Testing the harmonic approximation for a soft Coulomb potential on the line

(a) A particle on the line has H = −d²/dx² + V with V = −2/√(1 + x²) (ħ²/2m = 1). E₀ is its lowest energy. Let C be the estimate of E₀ from the harmonic approximation at the minimum of V. Prove or refute the claim E₀ ≥ C.
(b) As in (a), with V = −4/√(1 + x²).

Bounds are rounded outwards (lower ones down, upper ones up), and in the proof C is rounded towards E₀. Gaps and percentages come from the rounded numbers as printed.

(a) The ground state has no node, so work among even states. Put y = 1/√(1 + x²) ∈ (0, 1], so that y′ = −xy³, x² = 1/y² − 1 and V = −2y.

V is least at x = 0, where V ≈ −2 + x², a 1-dimensional oscillator. So C = −2 + 1 = −1.

Take ψ = φ = y^(3/2), so that ψ′/φ = −3xy²/2. Averaging over the normalized φ², ⟨yⁿ⁺²⟩/⟨yⁿ⟩ = (n + 2)/(n + 3) and ⟨y⟩ = π/4 (a ratio of beta functions), so ⟨y⟩ = π/4, ⟨y²⟩ = 2/3 and ⟨y⁴⟩ = 8/15. Then
  kinetic = ⟨9y²/4 − 9y⁴/4⟩ = 3/2 − 6/5 = 3/10
  potential = ⟨−2y⟩ = −π/2
and E₀ ≤ 3/10 − π/2 < −1.270. That is less than C, so the claim is false.

A valid lower bound. For real W(x), integrating ‖ψ′ + Wψ‖² by parts gives H = A†A + U, with A = d/dx + W and U = V + W′ − W². As A†A ≥ 0, E₀ ≥ inf U, and a number lies under U if the difference can be written with no negative term. With W = x(ay + by²), U = −a² − (2ab + 2)y + (a² − b² − b)y² + (2ab + a)y³ + (b² + 2b)y⁴, and inf U is largest near a = 0.985 and b = −0.333. For W = x(y − 7y²/20),
  W′ = 7y²/20 + y³ − 7y⁴/10 and W² = 1 − 7y/10 − 351y²/400 + 7y³/10 − 49y⁴/400
  U = −1 − 13y/10 + 491y²/400 + 3y³/10 − 231y⁴/400
  U + 27/20 = (1 − y)[(y − 2/3)²(941/4000 + 231y/400) + (3249/4000)(y − 94/171)²] ≥ 0
so E₀ ≥ −27/20 = −1.35.

So −1.350 ≤ E₀ ≤ −1.270, a gap of 12% of the zero-point energy (0.660). Numerically (uncertified) E₀ ≈ −1.3396. On the same scale the lower bound misses it by 1.6%, and the upper by 11%. C = −1 lies above the numerical E₀ by 51% of that scale.

(b) Put y = 1/√(1 + x²) ∈ (0, 1], so that y′ = −xy³, x² = 1/y² − 1 and V = −4y.

V is least at x = 0, where V ≈ −4 + 2x², a 1-dimensional oscillator. So C = −4 + √2 > −2.586.

Take ψ = φ = y², so that ψ′/φ = −2xy². Averaging over the normalized φ², ⟨yⁿ⁺²⟩/⟨yⁿ⟩ = (n + 3)/(n + 4) and ⟨y⟩ = 8/(3π) (a ratio of beta functions), so ⟨y⟩ = 8/(3π), ⟨y²⟩ = 3/4 and ⟨y⁴⟩ = 5/8. Then
  kinetic = ⟨4y² − 4y⁴⟩ = 3 − 5/2 = 1/2
  potential = ⟨−4y⟩ = −32/(3π)
and E₀ ≤ 1/2 − 32/(3π) < −2.895. That is less than C, so the claim is false.

A valid lower bound. With W = x(ay + by²), U = −a² − (2ab + 4)y + (a² − b² − b)y² + (2ab + a)y³ + (b² + 2b)y⁴, and inf U is largest near a = 1.48 and b = −0.459. For W = x(3y/2 − 19y²/40),
  W′ = 19y²/40 + 3y³/2 − 19y⁴/20 and W² = 9/4 − 57y/40 − 3239y²/1600 + 57y³/40 − 361y⁴/1600
  U = −9/4 − 103y/40 + 3999y²/1600 + 3y³/40 − 1159y⁴/1600
  U + 4019/1350 = (y − 2/3)²[(1 − y)(7753/4800 + 1159y/1600) + 11/600] + (11/10800)(1 − y) ≥ 0
so E₀ ≥ −4019/1350 > −2.978.

So −2.978 ≤ E₀ ≤ −2.895, a gap of 8.1% of the zero-point energy (1.03). Numerically (uncertified) E₀ ≈ −2.9669. On the same scale the lower bound misses it by 1.1%, and the upper by 7.0%. C ≈ −2.5858 lies above the numerical E₀ by 37% of that scale.